Raising a lower bound with T1 and T2 operators, a few at a time: the π electrons of the pentadienyl radical

The pentadienyl radical (C₅H₇, SMILES C=C[CH]C=C, with its heavy atoms numbered from the left). Bond lengths in Å: C1–C2, C4–C5 1.35. We keep 5 electrons in 5 delocalized ROHF/6-31G orbitals of the doublet, named by their main parts, and freeze the other 32. Filled in the mean field: 1 = p(C1) + p(C2) + p(C3) + p(C4) + p(C5), 2 = p(C1) + p(C2) − p(C4) − p(C5). Half filled: 3 = p(C1) − p(C3) + p(C5). Empty: 4 = p(C1) − p(C2) + p(C4) − p(C5), 5 = p(C1) − p(C2) + p(C3) − p(C4) + p(C5).

Let a_p and b_p remove an up and a down electron from orbital p, and E_pq = a_p†a_q + b_p†b_q. Then H = Σ h_pq E_pq + ½ Σ (pq|rs) (E_pq E_rs − δ_qr E_ps) is defined by these rounded integrals, with h_pq = h_qp and (pq|rs) = (qp|rs) = (rs|pq). Any others are set to zero. That can drop small repulsion integrals, apart from their mean field, which we add to h. With that and the rounding, this H is only a model of the active space. Energies are in millihartree.
h11 = −1481, h22 = −1357, h33 = −1277, h44 = −1092, h55 = −1053, h13 = 127, h15 = 45, h24 = 105, h35 = 60
(11|11) = 307, (11|22) = 289, (11|33) = 298, (11|44) = 301, (11|55) = 321, (22|22) = 295, (22|33) = 266, (22|44) = 306, (22|55) = 299, (33|33) = 343, (33|44) = 275, (33|55) = 316, (44|44) = 329, (44|55) = 321, (55|55) = 351
(12|12) = 119, (13|13) = 68, (14|14) = 55, (15|15) = 53, (23|23) = 52, (24|24) = 75, (25|25) = 51, (34|34) = 54, (35|35) = 70, (45|45) = 135
(11|13) = −31, (11|15) = −19, (11|24) = −38, (11|35) = −29, (22|13) = 10, (22|15) = −20, (22|24) = −13, (22|35) = 9, (33|13) = −55, (33|15) = 29, (33|24) = −8, (33|35) = −58, (44|13) = 8, (44|15) = −24, (44|24) = −17, (44|35) = 12, (55|13) = −38, (55|15) = −22, (55|24) = −46, (55|35) = −39
(12|14) = −16, (12|23) = 61, (12|25) = −17, (12|34) = 65, (12|45) = 121, (13|24) = 42, (13|35) = 65, (14|23) = 23, (14|25) = 52, (14|34) = 20, (14|45) = −20, (15|24) = 50, (15|35) = −5, (23|25) = 20, (23|34) = 50, (23|45) = 62, (24|35) = 39, (25|34) = 19, (25|45) = −22, (34|45) = 67

E₀ is the lowest energy of this finite-basis H for N↑ = 3 up and N↓ = 2 down electrons. Write u_p = a_p†a_p and d_p = b_p†b_p for the occupations. ⟨H⟩ is linear in the moments, the expectation values of normal-ordered products, which make up the reduced density matrices (RDMs). As H is real, we can take the state to be real, so that a product and its adjoint have the same moment. Minimizing ⟨H⟩ over all values of the moments that meet a chosen set of necessary conditions is a semidefinite program, and gives a lower bound (the variational 2-RDM method, or bootstrap).

The N-representability conditions that we impose are:
- Sum rules: ⟨(N↑ − 3)X⟩ = ⟨(N↓ − 2)X⟩ = 0, where X is 1, a_p†a_q or b_p†b_q.
- The square O†O has ⟨O†O⟩ ≥ 0 for every real combination O of the operators in a chosen basis, so that their moment matrix ⟨A†B⟩ is positive semidefinite. It has a block for each way of changing N↑ and N↓: a†a (with b†b and 1), a†b, b†a, aa, ba, bb, a†a†, a†b†, b†b†, a, b, a† and b†. Complete blocks give the P (pair), Q (hole pair) and G (particle–hole) conditions.

For a cubic operator O, the three-body terms cancel in the anticommutator {O†, O} = O†O + OO†, which we take as its square. So ⟨{O†, O}⟩ ≥ 0 is one more condition on the same moments (Erdahl). Cubic operators in the basis get blocks of their own, with entries ⟨{A†, B}⟩. The blocks are a†aa (with b†ba), b†bb (with a†ba), a†bb and b†aa, which if complete give the T2 condition, and aaa, baa, bba and bbb, which give T1. As in the T2′ condition, blocks a†aa and b†bb can also take linear operators L′ and L″, through ⟨(O + L′)†(O + L′) + (O + L″)(O + L″)†⟩ ≥ 0. We still write this as ⟨{O†, O}⟩, counting L′ and L″ among O's terms and marking them, as in a1′ and a1″.

This H is small enough to diagonalize, so we do that first. To make a trial state, we take the main kets of the exact lowest state, and optimize and round their amplitudes. This trial state, which we don't normalize, gives an upper bound. In its kets, pq creates the singlet pair a_p†b_q† + a_q†b_p†, pp creates a_p†b_p†, and a lone p creates a_p†.
ψ = 500|11 22 3⟩ + 91|11 34 2⟩ − 64|11 44 3⟩ + 45|11 24 3⟩ + 37|12 45 3⟩ + 35|22 35 1⟩ − 35|22 55 3⟩ − 34|13 22 5⟩ − 34|22 44 3⟩ + 30|22 33 1⟩ − 29|11 55 3⟩ + 23|11 33 5⟩ + 20|22 44 1⟩ + 19|11 22 5⟩ − 16|12 33 4⟩ + 12|44 55 3⟩ + 11|24 33 1⟩ − 11|33 44 1⟩ − 11|34 55 2⟩ − 10|11 24 5⟩ + 10|11 45 2⟩ − 8|11 44 5⟩ + 8|13 44 5⟩ − 8|35 44 1⟩ + 5|15 24 3⟩ − 5|24 55 3⟩ − 5|33 44 5⟩ + 4|22 44 5⟩ + 4|33 55 1⟩ − 3|22 55 1⟩ − 3|24 55 1⟩ − 3|25 33 4⟩ − 3|44 55 1⟩ − 2|12 35 4⟩ − 2|13 45 2⟩
Its energy is U ≈ −4494.577, and its correlation energy, counted from its first ket, is 70. The orbitals hold 1.93, 1.89, 1.00, 0.11 and 0.07 electrons. By the gap we mean U minus the lower bound, and by a gain or loss a rise or fall of the lower bound. We also use E₀ to judge our progress and decide when to stop.

We start with every linear and quadratic operator in the basis. The bound is then −4496.913.

At each step we look for single operators or small groups that would rule out the current minimizer, and shortlist them, mainly by cheap estimates that use ψ. We try each candidate by solving again, and keep the one that raises the bound most per operator. Those that we show or work through are picked afterwards: the winner, and a sample that favours large gains and violations. Choices are made before rounding, and ties or very near ties are broken arbitrarily. Gains, losses and computed bounds follow from the rounded gaps, so a very small gain or loss shows as zero. Moments, matrix entries, weights and other diagnostics are each rounded from unrounded values, so they can disagree in the last digits, or show as zero when small. Numbers are computed in floating point unless they are called proved. Proved bounds are rounded outwards, and the windows between them come from the printed numbers, as do percentages. By the minimizer we mean the optimal moments, taken near their analytic centre if they aren't unique.

The dual solution is a certificate: it writes ⟨H⟩ as the bound plus nonnegative terms, such as weighted squares. A term's slack is its value in ψ, so the slacks add up to the gap and show where the bound, or ψ, falls short. In a tight certificate, an operator's square can therefore have a large weight only if the operator nearly annihilates ψ. A certificate's split into squares isn't unique, so squares that we quote in different places can come from different splits.

Step 1. The gap is 2.336. We try 24 candidates, and show 5.
Slack in each block or other part of the certificate, leaving out any that rounds to zero: a†a 0.86, a†b 0.33, b†a 0.17, ba 0.46, bb 0.09, a†a† 0.08, a†b† 0.35.
Terms with most slack, taking at most one from each block: the square of b5a1 + 0.92 b1a5 − 0.86 b5a3 − 0.63 b3a5 + … with weight 49 has 0.23; the square of b2†b3 + 0.96 a3†a4 + 0.92 b1†b2 + 0.92 a4†a5 + … with weight 61 has 0.23.
Gains from some candidates: a4†b3b1, a4†b5b1, a4†b5b3, a5†b4b3 and a5†b5b4 → 0.090; b1†a2a1, b1†a3a2, b2†a3a1, b2†a5a1 and b2†a5a3 → 0.063; b1†a3a2, b2†a3a1, b2†a5a1 and b2†a5a3 → 0.040; b4a4a3, b3a5a3 and b5a5a3 → 0.008; b3b1a1, b3b2a2, b5b1a3 and b5b3a5 → 0.004.
A larger group can help where its members can't. So when progress is slow, we may also add many of a block's operators at once, and repeatedly drop those that the certificate needs least. Of the groups along the way that are small enough for one step (never over 14) and keep over 15% of the gain that the pruning starts with, we take the one that gains most per operator. Blocks that are hardly violated or lack fewer than four operators are left out. A dash means that the operators added gain too little to be worth pruning, or that pruning left no such group. In blocks a†aa and b†bb the pruning starts from only 64 of the missing operators.
block | lowest eigenvalue if complete | missing operators | gain from all | group left by pruning | its gain | per operator
a†aa | −0.015 | 185 | 2.263 | u3a5, d1a5, b1†b3a5, b1†b5a5, d2a3, b2†b3a4, b2†b5a4, b3†b2a4, a3′, a1″, a3″ | 0.168 | 0.015
b†bb | −0.015 | 185 | 2.259 | – | – | –
a†bb | −0.011 | 50 | 0.917 | a1†b4b1, a1†b5b2, a2†b5b1, a2†b4b2, a3†b3b2, a3†b4b3, a5†b2b1, a5†b3b2 | 0.156 | 0.020
b†aa | −0.011 | 50 | 0.903 | b1†a3a2, b1†a4a3, b1†a5a4, b2†a3a1, b2†a5a3, b3†a3a2, b3†a4a3, b4†a5a1, b4†a4a2, b5†a4a1, b5†a5a2 | 0.307 | 0.028
baa | −0.0074 | 50 | 1.941 | b1a3a1, b5a3a1, b3a5a1, b5a5a1, b4a3a2, b3a4a2, b2a4a3, b4a4a3, b1a5a3, b5a5a3, b2a5a4 | 0.302 | 0.027
bba | −0.0076 | 50 | 1.896 | b3b1a1, b5b1a1, b4b2a1, b5b3a1, b3b2a2, b5b2a2, b4b3a2, b3b1a3, b5b1a3, b4b2a3, b2b1a4, b4b3a4, b3b1a5, b5b3a5 | 0.461 | 0.033
We keep b3b1a1, b5b1a1, b4b2a1, b5b3a1, b3b2a2, b5b2a2, b4b3a2, b3b1a3, b5b1a3, b4b2a3, b2b1a4, b4b3a4, b3b1a5 and b5b3a5.

Step 2. The gap is 1.875. We try 17 candidates.
As a check, we then solve for each operator not yet in block bba, with these gains: b2b1a1 → 0.000; b4b1a1 → 0.000; b3b2a1 → 0.000; b5b2a1 → 0.000; b4b3a1 → 0.000; b5b4a1 → 0.000; b2b1a2 → 0.059; b3b1a2 → 0.000; b4b1a2 → 0.059; b5b1a2 → 0.000; b4b2a2 → 0.000; b5b3a2 → 0.000; b5b4a2 → 0.029; b2b1a3 → 0.000; b4b1a3 → 0.000; b3b2a3 → 0.000; b5b2a3 → 0.000; b4b3a3 → 0.000; b5b3a3 → 0.099; b5b4a3 → 0.000; b3b1a4 → 0.000; b4b1a4 → 0.029; b5b1a4 → 0.000; b3b2a4 → 0.032; b4b2a4 → 0.000; b5b2a4 → 0.057; b5b3a4 → 0.000; b5b4a4 → 0.029; b2b1a5 → 0.000; b4b1a5 → 0.000; b5b1a5 → 0.073; b3b2a5 → 0.000; b4b2a5 → 0.032; b5b2a5 → 0.000; b4b3a5 → 0.000; b5b4a5 → 0.000.
The best of these is also the best of our candidates. We keep b5b3a3.

Step 3. The gap is 1.776. We try 16 candidates, and show 6.
Gains from some candidates: b2b1a2 → 0.056; b2b1a2, b5b1a5 and b4b2a5 → 0.219; b3b2a4, b5b1a5 and b4b2a5 → 0.233; b5b2a4 → 0.049; b5b1a5 → 0.077; b4b2a5 → 0.048.
We again add many operators at once and prune them. In blocks a†aa and b†bb the pruning starts from only 64 of the missing operators.
block | lowest eigenvalue if complete | missing operators | gain from all | group left by pruning | its gain | per operator
a†aa | −0.011 | 185 | 1.703 | u1a5, u3a1, u3a5, d1a5, b1†b3a5, b1†b5a5, b2†b4a3, b2†b3a4, b4†b2a5, a3′, a5′, a1″, a3″ | 0.059 | 0.0045
b†bb | −0.012 | 185 | 1.699 | – | – | –
a†bb | −0.0073 | 50 | 0.573 | a1†b4b1, a1†b3b2, a1†b5b2, a2†b3b1, a2†b5b1, a2†b4b2, a3†b3b2, a3†b4b3, a4†b5b3, a5†b2b1, a5†b3b2, a5†b5b2, a5†b4b3, a5†b5b4 | 0.165 | 0.012
b†aa | −0.0078 | 50 | 0.528 | b1†a2a1, b1†a4a1, b1†a3a2, b1†a4a3, b2†a3a1, b2†a4a2, b2†a5a3, b3†a4a1, b3†a3a2, b3†a4a3, b4†a3a1, b4†a5a1, b5†a4a1, b5†a3a2 | 0.191 | 0.014
baa | −0.0055 | 50 | 1.409 | b1a3a1, b5a3a1, b4a4a1, b3a5a1, b5a5a1, b4a3a2, b3a4a2, b5a4a2, b4a5a2, b2a4a3, b4a4a3, b1a5a3, b5a5a3, b2a5a4 | 0.234 | 0.017
bba | −0.0075 | 35 | 1.336 | b2b1a1, b3b1a2, b4b1a2, b2b1a3, b4b1a3, b3b2a3, b3b2a4, b5b4a4, b2b1a5, b3b2a5 | 0.519 | 0.052
We keep b3b2a4, b5b1a5 and b4b2a5.

If a square averages to −v at the minimizer, forcing it up to zero should raise the bound by about kv²/2, where k is its stiffness. A new operator often gains more than that, since it allows other squares too. One extra solve gives the stiffness of every square: 1/k = gᵀ(∇²Φ)⁻¹g, where g is the gradient of that average with respect to the independent moments, and Φ = −μ Σ log det is the interior-point solver's barrier, summed over the blocks and scalar inequalities, at the central path's point with μ = gap/200.

Step 4. The gap is 1.543. We try 14 candidates, and show 6.
Slack by part: a†a 0.65, a†b 0.15, b†a 0.01, ba 0.20, bb 0.08, a†a† 0.09, a†b† 0.16, bba 0.20.
Terms with most slack: the square of a4†a5 + 0.86 a3†a4 + 0.81 b3†b4 + 0.81 b1†b2 + … with weight 70 has 0.20; the square of b5b3a3 − 0.82 b5b3a1 + 0.69 b2b1a4 − 0.66 b4b2a1 + … with weight 38 has 0.11.
The minimizer has ⟨u4⟩ = 0.0762 (0.0730 in ψ). For A = b2b1a4, B = b3b2a2, C = b5b1a5 and D = b2b1a2,
⟨{A†, A}⟩ = 1 − ⟨u4⟩ − ⟨d1⟩ − ⟨d2⟩ + ⟨u4d1⟩ + ⟨u4d2⟩ + ⟨d1d2⟩ = 0.00758
⟨{A†, B}⟩ = −⟨a2†b3†b1a4⟩ = −0.0011, ⟨{B†, B}⟩ = 1 − ⟨u2⟩ − ⟨d2⟩ − ⟨d3⟩ + ⟨u2d2⟩ + ⟨u2d3⟩ + ⟨d2d3⟩ = 0.039
⟨{A†, C}⟩ = ⟨a4†b2†b5a5⟩ = −0.0025, ⟨{B†, C}⟩ = 0, ⟨{C†, C}⟩ = 1 − ⟨u5⟩ − ⟨d1⟩ − ⟨d5⟩ + ⟨u5d1⟩ + ⟨u5d5⟩ + ⟨d1d5⟩ = 0.014
⟨{A†, D}⟩ = −⟨a2†a4⟩ + ⟨d1a2†a4⟩ + ⟨d2a2†a4⟩ = 0.0756, ⟨{B†, D}⟩ = ⟨b1†b3⟩ − ⟨u2b1†b3⟩ − ⟨d2b1†b3⟩ = 0.063, ⟨{C†, D}⟩ = ⟨a2†b2†b5a5⟩ = −0.052, ⟨{D†, D}⟩ = 1 − ⟨u2⟩ − ⟨d1⟩ − ⟨d2⟩ + ⟨u2d1⟩ + ⟨u2d2⟩ + ⟨d1d2⟩ = 0.879
So O = A + 0.2B − 0.2C − 0.1D has ⟨{O†, O}⟩ = −0.00067, against 0.00051 in ψ.
Adding b2b1a2 would give the enlarged matrix the lowest eigenvalue −0.0015, whose eigenvector's square has stiffness 23000, which suggests a gain of 0.026. It gains 0.050.
Other candidates:
add | lowest eigenvector of the enlarged matrix | eigenvalue −v | eigenvector's square in ψ | k | kv²/2 | gain
b2b1a1, b2b1a3, b2b1a5 | b2b1a5 − 0.07 b2b1a1 − 0.04 b2b1a3 | −0.0040 | 0.0018 | 8700 | 0.070 | 0.069
b2b1a1, b2b1a5 | b2b1a5 − 0.07 b2b1a1 | −0.0025 | 0.0029 | 8100 | 0.025 | 0.026
b4b1a4 | 0.5 b4b2a3 + 0.3 b3b1a5 + 0.3 b4b1a4 + 0.3 b2b1a4 + … | −0.0011 | 0.00049 | 78000 | 0.047 | 0.085
b5b2a4 | 0.4 b5b3a1 + 0.4 b4b2a1 + 0.4 b5b2a2 + 0.2 b5b2a4 + … | −0.00033 | 0.00048 | 180000 | 0.010 | 0.023
b5b4a4 | 0.5 b5b2a2 − 0.5 b4b2a3 + 0.4 b4b2a1 + 0.05 b5b4a4 + … | −0.00056 | 0.00062 | 120000 | 0.019 | 0.039
We keep b4b1a4.

Step 5. The gap is 1.458. We try 14 candidates, and show 7.
The minimizer has ⟨u4⟩ = 0.077 (0.073 in ψ). For A = b2b1a4, B = b3b2a2, C = b5b1a5 and D = b2b1a2,
⟨{A†, A}⟩ = 1 − ⟨u4⟩ − ⟨d1⟩ − ⟨d2⟩ + ⟨u4d1⟩ + ⟨u4d2⟩ + ⟨d1d2⟩ = 0.00749
⟨{A†, B}⟩ = −⟨a2†b3†b1a4⟩ = −0.0010, ⟨{B†, B}⟩ = 1 − ⟨u2⟩ − ⟨d2⟩ − ⟨d3⟩ + ⟨u2d2⟩ + ⟨u2d3⟩ + ⟨d2d3⟩ = 0.039
⟨{A†, C}⟩ = ⟨a4†b2†b5a5⟩ = −0.0028, ⟨{B†, C}⟩ = 0, ⟨{C†, C}⟩ = 1 − ⟨u5⟩ − ⟨d1⟩ − ⟨d5⟩ + ⟨u5d1⟩ + ⟨u5d5⟩ + ⟨d1d5⟩ = 0.014
⟨{A†, D}⟩ = −⟨a2†a4⟩ + ⟨d1a2†a4⟩ + ⟨d2a2†a4⟩ = 0.0756, ⟨{B†, D}⟩ = ⟨b1†b3⟩ − ⟨u2b1†b3⟩ − ⟨d2b1†b3⟩ = 0.063, ⟨{C†, D}⟩ = ⟨a2†b2†b5a5⟩ = −0.053, ⟨{D†, D}⟩ = 1 − ⟨u2⟩ − ⟨d1⟩ − ⟨d2⟩ + ⟨u2d1⟩ + ⟨u2d2⟩ + ⟨d1d2⟩ = 0.879
So O = A + 0.2B − 0.2C − 0.1D has ⟨{O†, O}⟩ = −0.00064, against 0.00051 in ψ.
Adding b2b1a2 would give eigenvalue −0.0015 and stiffness 18000, so we expect 0.020. It gains 0.040.
Other candidates:
add | eigenvector | −v | in ψ | k | kv²/2 | gain
b4a4a1, b5a4a2, b5a5a3 | 0.9 b5a4a2 + 0.5 b4a4a1 + 0.2 b5a5a3 | −0.0015 | 0.0016 | 30000 | 0.034 | 0.041
b2b1a1, b2b1a5 | b2b1a5 − 0.07 b2b1a1 | −0.0018 | 0.0029 | 8500 | 0.014 | 0.015
b4b1a2 | 0.5 b4b1a2 + 0.4 b3b1a3 + 0.3 b5b2a2 + 0.3 b4b2a1 + … | −0.0011 | 0.00034 | 74000 | 0.045 | 0.066
b5b4a2 | 0.7 b5b4a2 + 0.5 b5b3a1 − 0.3 b5b1a3 − 0.2 b4b1a4 + … | −0.0016 | 0.00054 | 35000 | 0.045 | 0.070
b5b2a4 | 0.6 b5b1a3 + 0.4 b5b2a4 + 0.4 b4b1a4 − 0.3 b5b1a1 + … | −0.00093 | 0.00034 | 77000 | 0.033 | 0.058
b5b4a4 | 0.5 b5b2a2 + 0.4 b5b1a3 + 0.3 b4b1a4 + 0.08 b5b4a4 + … | −0.00091 | 0.00049 | 54000 | 0.022 | 0.036
We keep b5b4a2. Since b5b4a2 takes an electron from the nearly empty orbital 5, and its adjoint puts an electron into the nearly full orbital 2, both nearly annihilate ψ, and its square averages to only 0.012 there. The new certificate has b5b4a2 in the square of b5b4a2 + 0.95 b5b3a1 − 0.84 b5b1a3 − 0.53 b4b1a4 + …, with weight 24.

Step 6. The gap is 1.388. We try 13 candidates, and show 7.
The minimizer has ⟨u5d1⟩ = 0.013 (0.016 in ψ) and ⟨u5d2⟩ = 0.0286 (0.0316 in ψ). For A = b2b1a5, B = b3b2a5 and C = b2b1a1,
⟨{A†, A}⟩ = 1 − ⟨u5⟩ − ⟨d1⟩ − ⟨d2⟩ + ⟨u5d1⟩ + ⟨u5d2⟩ + ⟨d1d2⟩ = 0.0018
⟨{A†, B}⟩ = ⟨b1†b3⟩ − ⟨u5b1†b3⟩ − ⟨d2b1†b3⟩ = 0.004, ⟨{B†, B}⟩ = 1 − ⟨u5⟩ − ⟨d2⟩ − ⟨d3⟩ + ⟨u5d2⟩ + ⟨u5d3⟩ + ⟨d2d3⟩ = 0.04
⟨{A†, C}⟩ = −⟨a1†a5⟩ + ⟨d1a1†a5⟩ + ⟨d2a1†a5⟩ = 0.060, ⟨{B†, C}⟩ = −⟨a1†b1†b3a5⟩ = 0.00, ⟨{C†, C}⟩ = 1 − ⟨u1⟩ − ⟨d1⟩ − ⟨d2⟩ + ⟨u1d1⟩ + ⟨u1d2⟩ + ⟨d1d2⟩ = 0.88
So O = A − 0.1B − 0.07C has ⟨{O†, O}⟩ = −0.0027, against 0.0027 in ψ.
Adding b2b1a1, b2b1a5 and b3b2a5 would give eigenvalue −0.0027 and stiffness 9300, so we expect 0.034. They gain 0.035, though none of them helps alone.
Other candidates:
add | eigenvector | −v | in ψ | k | kv²/2 | gain
b4a4a1, b5a4a2, b5a5a3 | 0.8 b5a4a2 + 0.5 b4a4a1 + 0.2 b5a5a3 | −0.0014 | 0.0016 | 29000 | 0.028 | 0.031
b2b1a1, b2b1a3, b2b1a5 | b2b1a5 − 0.07 b2b1a1 − 0.04 b2b1a3 | −0.0037 | 0.0018 | 9800 | 0.067 | 0.066
b2b1a1, b2b1a5 | b2b1a5 − 0.07 b2b1a1 | −0.0023 | 0.0029 | 8900 | 0.024 | 0.024
b4b1a2 | 0.5 b4b1a2 + 0.4 b5b2a2 + 0.3 b3b1a3 + 0.3 b4b2a1 + … | −0.0010 | 0.00031 | 95000 | 0.048 | 0.083
b5b2a4 | 0.6 b5b1a3 + 0.4 b5b2a4 − 0.3 b5b1a1 + 0.3 b4b1a4 + … | −0.0010 | 0.00021 | 92000 | 0.046 | 0.076
b5b4a4 | 0.6 b5b4a2 + 0.4 b5b2a2 + 0.3 b5b1a3 + 0.1 b5b4a4 + … | −0.0010 | 0.00037 | 46000 | 0.023 | 0.039
We keep b4b1a2. Since b4b1a2 takes an electron from the nearly empty orbital 4, and its adjoint puts an electron into the nearly full orbital 1, both nearly annihilate ψ, and its square averages to only 0.020 there. The new certificate has b4b1a2 in the square of b4b1a2 + 0.81 b4b2a1 + 0.81 b5b2a2 + 0.67 b5b1a1 + …, with weight 44, and its cross terms with b4b1a2 supply 71 of the coefficient 142 of ⟨b1†b4†b5b2⟩ in ⟨H⟩.

Step 7. The gap is 1.305. We try 14 candidates, and show 7.
The minimizer has ⟨u5d1⟩ = 0.012 (0.016 in ψ) and ⟨u5d2⟩ = 0.0287 (0.0316 in ψ). For A = b2b1a5 and B = b2b1a1,
⟨{A†, A}⟩ = 1 − ⟨u5⟩ − ⟨d1⟩ − ⟨d2⟩ + ⟨u5d1⟩ + ⟨u5d2⟩ + ⟨d1d2⟩ = 0.0016
⟨{A†, B}⟩ = −⟨a1†a5⟩ + ⟨d1a1†a5⟩ + ⟨d2a1†a5⟩ = 0.060, ⟨{B†, B}⟩ = 1 − ⟨u1⟩ − ⟨d1⟩ − ⟨d2⟩ + ⟨u1d1⟩ + ⟨u1d2⟩ + ⟨d1d2⟩ = 0.88
So O = A − 0.07B has ⟨{O†, O}⟩ = −0.0025, against 0.0029 in ψ.
Adding b2b1a1 and b2b1a5 would give eigenvalue −0.0025 and stiffness 9600, so we expect 0.030. They gain 0.028, though neither helps alone.
Other candidates:
add | eigenvector | −v | in ψ | k | kv²/2 | gain
b2b1a1, b2b1a3, b2b1a5 | b2b1a5 − 0.07 b2b1a1 − 0.04 b2b1a3 | −0.0038 | 0.0018 | 11000 | 0.079 | 0.074
b2b1a1, b2b1a5, b3b2a5 | b2b1a5 − 0.1 b3b2a5 − 0.07 b2b1a1 | −0.0029 | 0.0027 | 10000 | 0.042 | 0.042
b2b1a2 | 0.8 b2b1a4 + 0.3 b3b2a2 + 0.2 b5b2a2 − 0.1 b2b1a2 + … | −0.0013 | 0.00064 | 30000 | 0.025 | 0.054
b4b3a3, b3b2a5, b4b3a5 | b4b3a3 + 0.2 b3b2a5 + 0.05 b4b3a5 | −0.0026 | 0.0012 | 11000 | 0.037 | 0.039
b5b2a4 | 0.6 b5b1a3 + 0.4 b5b2a4 − 0.3 b5b1a1 + 0.2 b4b2a3 + … | −0.0010 | 0.00021 | 90000 | 0.045 | 0.067
b5b4a4 | 0.6 b5b4a2 + 0.5 b5b2a2 + 0.3 b4b2a1 + 0.1 b5b4a4 + … | −0.0012 | 0.00033 | 53000 | 0.038 | 0.085
We keep b5b4a4. To see why b5b2a2 and b5b4a4 go together, note that (b5b2a2)†|11 44 3⟩ = (b5b4a4)†|11 22 3⟩. These kets have amplitudes −64 and 500 in ψ, so they cancel in the adjoint of b5b2a2 + 0.13 b5b4a4. Its square averages to 0.010 in ψ, against 0.027 for b5b2a2 alone.

Step 8. The gap is 1.220. We try 13 candidates, and show 6.
The minimizer has ⟨d3⟩ = 0.0586 (0.0562 in ψ) and ⟨u3d4⟩ = 0.0346 (0.0365 in ψ). For A = b4b3a3, B = b3b2a5 and C = b4b3a5,
⟨{A†, A}⟩ = 1 − ⟨u3⟩ − ⟨d3⟩ − ⟨d4⟩ + ⟨u3d3⟩ + ⟨u3d4⟩ + ⟨d3d4⟩ = −0.0001
⟨{A†, B}⟩ = −⟨a3†b4†b2a5⟩ = −0.0032, ⟨{B†, B}⟩ = 1 − ⟨u5⟩ − ⟨d2⟩ − ⟨d3⟩ + ⟨u5d2⟩ + ⟨u5d3⟩ + ⟨d2d3⟩ = 0.043
⟨{A†, C}⟩ = −⟨a3†a5⟩ + ⟨d3a3†a5⟩ + ⟨d4a3†a5⟩ = −0.034, ⟨{B†, C}⟩ = ⟨b2†b4⟩ − ⟨u5b2†b4⟩ − ⟨d3b2†b4⟩ = −0.09, ⟨{C†, C}⟩ = 1 − ⟨u5⟩ − ⟨d3⟩ − ⟨d4⟩ + ⟨u5d3⟩ + ⟨u5d4⟩ + ⟨d3d4⟩ = 0.89
So O = A + 0.2B + 0.06C has ⟨{O†, O}⟩ = −0.0027, against 0.0014 in ψ.
Adding b4b3a3, b3b2a5 and b4b3a5 would give eigenvalue −0.0026 and stiffness 11000, so we expect 0.037. They gain 0.036, and separately they gain 0.000, 0.000 and 0.000.
Other candidates:
add | eigenvector | −v | in ψ | k | kv²/2 | gain
b2b1a1, b2b1a3, b2b1a5 | b2b1a5 − 0.07 b2b1a1 − 0.04 b2b1a3 | −0.0044 | 0.0018 | 10000 | 0.10 | 0.093
b2b1a1, b2b1a5 | b2b1a5 − 0.07 b2b1a1 | −0.0030 | 0.0029 | 9400 | 0.042 | 0.039
b2b1a1, b2b1a5, b3b2a5 | b2b1a5 − 0.09 b3b2a5 − 0.07 b2b1a1 | −0.0034 | 0.0026 | 9800 | 0.057 | 0.052
b2b1a2 | 0.8 b2b1a4 + 0.3 b3b2a2 + 0.3 b5b2a2 − 0.1 b2b1a2 + … | −0.0010 | 0.00060 | 41000 | 0.021 | 0.048
b5b2a4 | 0.7 b5b1a3 + 0.4 b5b2a4 + 0.3 b4b2a3 − 0.2 b5b1a1 + … | −0.0011 | 0.00022 | 70000 | 0.042 | 0.062
We keep b5b2a4. The new certificate has b5b2a4 in the square of b4b2a3 + 0.99 b5b1a3 + 0.64 b4b3a2 + 0.52 b4b1a4 + 0.42 b5b2a4 + …, with weight 49, and its cross terms with b5b2a4 supply 22 of the coefficient 142 of ⟨b1†b4†b5b2⟩ in ⟨H⟩.

Step 9. The gap is 1.158. We try 13 candidates, and show 5.
Gains from some candidates: b2b1a1, b2b1a3 and b2b1a5 → 0.072; b2b1a1 and b2b1a5 → 0.025; b2b1a1, b2b1a5 and b3b2a5 → 0.035; b2b1a2 → 0.043; b4b3a3, b3b2a5 and b4b3a5 → 0.048.
We again add many operators at once and prune them. In blocks a†aa and b†bb the pruning starts from only 64 of the missing operators.
block | lowest eigenvalue if complete | missing operators | gain from all | group left by pruning | its gain | per operator
a†aa | −0.0075 | 185 | 1.087 | – | – | –
b†bb | −0.0070 | 185 | 1.083 | – | – | –
a†bb | −0.0034 | 50 | 0.361 | – | – | –
b†aa | −0.0043 | 50 | 0.383 | – | – | –
baa | −0.0039 | 50 | 0.949 | b5a2a1, b4a3a1, b5a4a1, b5a3a2, b2a4a2, b4a4a2, b1a5a2, b1a4a3, b3a4a3, b2a5a3, b1a5a4 | 0.193 | 0.018
bba | −0.0057 | 27 | 0.718 | b2b1a1, b2b1a3, b3b2a3, b5b2a3, b4b3a3, b3b1a4, b2b1a5, b3b2a5, b5b2a5, b4b3a5 | 0.317 | 0.032
We keep b2b1a2.

Step 10. The gap is 1.115. We try 13 candidates, and show 8.
Slack by part: a†a 0.41, a†b 0.14, ba 0.21, bb 0.02, a†a† 0.10, a†b† 0.06, bba 0.18.
Terms with most slack: the square of b2a5 − 0.8 b5a4 + 0.69 b1a4 − 0.63 b4a5 + … with weight 66 has 0.12; the square of b1†b3 + 0.8 b3†b5 + 0.66 a3†a5 + 0.65 a1†a3 + … with weight 109 has 0.11.
The minimizer has ⟨d1b2†b4⟩ = −0.0928 (−0.0953 in ψ; coefficient −44 in ⟨H⟩, counting every term with this moment). For A = a3†b2b1, B = a3†b4b1, C = a5†b4b1 and D = a5†b2b1,
⟨{A†, A}⟩ = ⟨u3⟩ − ⟨u3d1⟩ − ⟨u3d2⟩ + ⟨d1d2⟩ = 0.0012
⟨{A†, B}⟩ = −⟨u3b2†b4⟩ + ⟨d1b2†b4⟩ = 0.0011, ⟨{B†, B}⟩ = ⟨u3⟩ − ⟨u3d1⟩ − ⟨u3d4⟩ + ⟨d1d4⟩ = 0.021
⟨{A†, C}⟩ = −⟨a3†b4†b2a5⟩ = −0.0034, ⟨{B†, C}⟩ = ⟨a3†a5⟩ − ⟨d1a3†a5⟩ − ⟨d4a3†a5⟩ = 0.002, ⟨{C†, C}⟩ = ⟨u5⟩ − ⟨u5d1⟩ − ⟨u5d4⟩ + ⟨d1d4⟩ = 0.046
⟨{A†, D}⟩ = ⟨a3†a5⟩ − ⟨d1a3†a5⟩ − ⟨d2a3†a5⟩ = −0.034, ⟨{B†, D}⟩ = −⟨a3†b2†b4a5⟩ = 0.040, ⟨{C†, D}⟩ = −⟨u5b2†b4⟩ + ⟨d1b2†b4⟩ = −0.086, ⟨{D†, D}⟩ = ⟨u5⟩ − ⟨u5d1⟩ − ⟨u5d2⟩ + ⟨d1d2⟩ = 0.88
So O = A − 0.2B + 0.2C + 0.07D has ⟨{O†, O}⟩ = −0.0021, against 0.0011 in ψ.
Adding a3†b2b1, a3†b4b1, a5†b2b1 and a5†b4b1 would give eigenvalue −0.0019 and stiffness 13000, so we expect 0.023. They gain 0.027.
Other candidates:
add | eigenvector | −v | in ψ | k | kv²/2 | gain
b1a2a1, b1a3a2, b2a4a2, b1a5a2 | 0.7 b1a5a2 + 0.7 b2a4a2 + 0.05 b1a2a1 − 0.03 b1a3a2 | −0.0019 | 0.00077 | 31000 | 0.056 | 0.060
b2b1a1, b2b1a3, b4b1a3, b2b1a5 | b2b1a5 − 0.2 b4b1a3 − 0.07 b2b1a1 − 0.06 b2b1a3 | −0.0047 | 0.0010 | 13000 | 0.14 | 0.162
b2b1a1, b2b1a3, b2b1a5 | b2b1a5 − 0.07 b2b1a1 − 0.04 b2b1a3 | −0.0035 | 0.0018 | 12000 | 0.074 | 0.086
b2b1a1, b2b1a5 | b2b1a5 − 0.07 b2b1a1 | −0.0022 | 0.0029 | 11000 | 0.027 | 0.030
b2b1a1, b2b1a5, b3b2a5 | b2b1a5 − 0.09 b3b2a5 − 0.07 b2b1a1 | −0.0026 | 0.0026 | 11000 | 0.037 | 0.042
b3b2a3, b4b3a3, b3b2a5, b4b3a5 | b4b3a3 − 0.2 b3b2a3 + 0.2 b3b2a5 + 0.06 b4b3a5 | −0.0025 | 0.00092 | 14000 | 0.044 | 0.047
b4b3a3, b3b2a5, b4b3a5 | b4b3a3 + 0.2 b3b2a5 + 0.05 b4b3a5 | −0.0022 | 0.0012 | 13000 | 0.031 | 0.033
We keep b2b1a1, b2b1a3, b4b1a3 and b2b1a5.

With 28 operators added, the bound is −4495.530 and the gap is 0.953. We stop here to keep the program small.

To judge what completing one block would gain, we can add up kv²/2 over the negative eigenvectors that it would have at the last minimizer:
block | lowest eigenvalue | Σ kv²/2 | gain
a†aa | −0.0054 | 2.2 | 0.882
b†bb | −0.0052 | 2.0 | 0.879
a†bb | −0.0042 | 0.27 | 0.207
b†aa | −0.0039 | 0.30 | 0.242
aaa | 0 | 0 | 0.000
baa | −0.0023 | 0.54 | 0.758
bba | −0.0025 | 0.32 | 0.513
bbb | 0 | 0 | 0.000
Completing every cubic block would leave a gap of 0.058.

A cheaper search takes the candidate with the highest score per operator at each step, without trying the others. Let −v be the lowest eigenvalue that the candidate's block would have at the minimizer, and s the average in ψ of that eigenvector's square. From the same start, each score picks up to 14 operators, and stops sooner if it finds no candidate that fits. These are its picks, and the gap after each:
By the violation v: b1†a3a2, b2†a3a1, b2†a5a1 and b2†a5a3 → 2.296; b3†a4a3, b4†a5a3 and b5†a4a3 → 2.231; b1†a4a3 → 2.202; b1†a5a4, b4†a3a1 and b5†a3a2 → 2.083; b3†a5a4 → 2.045; b1†a2a1 → 2.024; b2†a4a2 → 1.998.
By the relative violation v/(v + s): b3a4a2 and b3a5a3 → 2.329; b2a5a4 → 2.322; b4a5a4 → 2.304; b5a5a3 → 2.297; b5a5a1 → 2.280; b4a5a2 → 2.276; b4a4a3 → 2.265; b2a3a2 → 2.210; b1a4a2 → 2.184; b2a5a2 → 2.173; b4a3a2 → 2.131; b2a4a3 → 2.035; b1a5a3 → 1.968.
By their product v²/(v + s): b1†a3a2, b2†a3a1, b2†a5a1 and b2†a5a3 → 2.296; b3†a4a3, b4†a5a3 and b5†a4a3 → 2.231; b1†a4a3, b1†a5a4 and b4†a5a1 → 2.147; b2†a4a2, b4†a3a1 and b5†a3a2 → 2.047; b3†a5a4 → 2.009.
By the estimate kv²/2, capped at gap × v/(v + s): b1†a3a2, b2†a3a1, b2†a5a1 and b2†a5a3 → 2.296; b1†a4a3, b3†a4a3, b4†a5a3 and b5†a4a3 → 2.202; b1†a5a4, b3†a5a4, b4†a3a1 and b5†a3a2 → 2.045; b4†a5a1 and b5†a4a1 → 1.992.
The search above, which also added many operators at once and pruned them, left 1.875 after 14 operators.

The sum-of-squares certificate for the conditions that we chose, rounded to rational numbers and verified in exact arithmetic, proves E₀ ≥ −4495.531. These are some of its main squares:
weight | operator | slack
129 | b5b2a2 + 0.84 b4b2a1 + 0.72 b4b1a2 + 0.49 b5b1a1 + … | 0.03
84 | b5b1a1 − 0.59 b5b1a3 − 0.56 b5b3a1 + 0.44 b3b2a2 + … | 0.01
80 | b2b1a4 + 0.46 b3b1a5 + 0.39 b3b1a3 − 0.33 b4b3a2 + … | 0.04
74 | b4b2a3 + 0.6 b3b2a2 − 0.39 b3b1a1 + 0.38 b4b3a2 + … | 0.01
55 | b3b1a5 + 0.82 b3b2a4 − 0.74 b5b3a1 − 0.59 b4b3a2 + … | 0.02
36 | b5b1a3 − 0.39 b5b3a1 + 0.38 b4b1a2 + 0.37 b3b1a1 + … | 0.02

With the trial state, we have proved −4495.531 ≤ E₀ ≤ −4494.577, a window of 0.954, or 1.4% of ψ's correlation energy. Our earlier diagonalization gave E₀ ≈ −4494.629, so the lower bound is off by 0.902 and the upper by 0.052.